Quantum Max Cut on a 4-regular graph with 10 vertices and 20 edges

On 10 qubits, hᵢⱼ = (1 − SWAPᵢⱼ)/2 projects on a singlet. Bound the top eigenvalue λ of Σ hᵢⱼ over the 20 edges 1–2, 1–4, 1–9, 1–10, 2–3, 2–5, 2–7, 3–4, 3–6, 3–8, 4–5, 4–7, 5–6, 5–9, 6–7, 6–10, 7–8, 8–9, 8–10, 9–10.

Bounds are rounded outwards (lower ones down, upper ones up). Percentages come from the printed bounds, and the share of λ that the cut achieves is rounded down.

Any state's score bounds λ from below. A maximum cut, {1,3,5,7,10} | {2,4,6,8,9}, misses 1–10, 8–9, and scores 18/2 as a product state. Singlets on the matching 1–4, 2–7, 3–8, 5–6, 9–10 leave 1/4 on the other edges, and score 5 + 15/4 = 8.75.

From above, a star of d edges has Σh ≤ (d+1)/2, so the positive parts of 2⟨h⟩ − 1 form a fractional matching. Its dual, yᵢ + yⱼ ≥ 1 with y = 1/2 on every vertex, gives λ ≤ (20 + 5)/2 = 12.5.

Squares of Hermitian operators are nonnegative, and expand by h² = h and {hᵢⱼ, hᵢₖ} = (hᵢⱼ + hᵢₖ − hⱼₖ)/2. Images are under the 8 symmetries generated by (3 7), (2 4) and (1 8)(2 3)(4 7)(5 6)(9 10).
  (5 − 2(h₁,₂ + h₁,₄ + h₁,₉ + h₁,₁₀))² = 25 − 10(h₁,₂ + h₁,₄ + h₁,₉ + h₁,₁₀) − 2(h₂,₄ + h₂,₉ + h₂,₁₀ + h₄,₉ + h₄,₁₀ + h₉,₁₀), weight 12, 2 images
  (5 − 2(h₁,₂ + h₂,₃ + h₂,₅ + h₂,₇))² = 25 − 10(h₁,₂ + h₂,₃ + h₂,₅ + h₂,₇) − 2(h₁,₃ + h₁,₅ + h₁,₇ + h₃,₅ + h₃,₇ + h₅,₇), weight 12, 4 images
  (8 − 3(h₂,₅ + h₄,₅ + h₅,₆) − 4h₅,₉)² = 64 − 24(h₂,₅ + h₄,₅ + h₅,₆) − 30h₅,₉ − 4.5(h₂,₄ + h₂,₆ + h₄,₆) − 6(h₂,₉ + h₄,₉ + h₆,₉), weight 5, 2 images
  (9 − 4(h₁,₉ + h₅,₉ + h₈,₉ + h₉,₁₀))² = 81 − 32(h₁,₉ + h₅,₉ + h₈,₉ + h₉,₁₀) − 8(h₁,₅ + h₁,₈ + h₁,₁₀ + h₅,₈ + h₅,₁₀ + h₈,₁₀), weight 3, 2 images
The weighted sum is ≥ 0, with constant 2×12×25 + 4×12×25 + 2×5×64 + 2×3×81 = 2926. Dropping non-edges, each coefficient of −h should reach 240:
  1–2, 1–4, 3–8, 7–8: 2×12×10 = 240
  1–9, 8–10: 12×10 + 3×32 + 3×8 = 240
  1–10, 8–9: 12×10 + 3×8 + 3×32 = 240
  2–3, 2–7, 3–4, 4–7: 2×12×10 = 240
  2–5, 3–6, 4–5, 6–7: 12×10 + 5×24 = 240
  5–6: 2×5×24 = 240
  5–9, 6–10: 5×30 + 3×32 = 246
  9–10: 2×12×2 + 2×3×32 = 240
So λ ≤ 2926/240 < 12.1917.

Diagonalization certifies 11.36888 ≤ λ ≤ 11.36889. Measured from the lower end, the stars are 9.9% off and these squares 7.2%. At level k of a hierarchy, a semidefinite program finds the best sum of squares of degree-k polynomials in Paulis or swaps:
  Pauli level 1 (17 moments): λ ≤ 17.0001, 50% off
  swap level 1 (175 moments): λ ≤ 11.4476, 0.69% off
  Pauli level 2 (175 moments, 0.2 s): λ ≤ 11.3939, 0.22% off
  swap level 1 plus products of two edges (666 moments, 1 s): λ ≤ 11.36889, <0.001% off

Uncertified ⟨h⟩ at swap level 1 (in brackets, the top eigenstate), for one edge of each symmetry class: 0.63 (0.61) on 1–2, 0.70 (0.74) on 1–9, 0.16 (0.13) on 1–10, 0.60 (0.60) on 2–3, 0.60 (0.61) on 2–5, 0.57 (0.56) on 5–6, 0.67 (0.66) on 5–9, 0.54 (0.48) on 9–10.

Total spin 5 scores 0. For each lower total spin S, the top eigenvalue, and its bound from swap level 1 with ⟨hS²⟩ = S(S+1)⟨h⟩ imposed:
  S = 4, irrep [9,1], dimension 10 − 1 = 9: x/2 ≈ 3.757, where x³ − 16x² + 80x − 122 = 0; bound 3.758
  S = 3, irrep [8,2], dimension 45 − 10 = 35: 6.743; bound 6.876
  S = 2, irrep [7,3], dimension 120 − 45 = 75: 9.042; bound 9.232
  S = 1, irrep [6,4], dimension 210 − 120 = 90: 10.594; bound 10.751
  S = 0, irrep [5,5], dimension 252 − 210 = 42: 11.369; bound 11.442
Only S = 0 has a bound reaching λ.

By the printed squares alone, the cut achieves 9/12.1917 ≥ 73.8% of λ.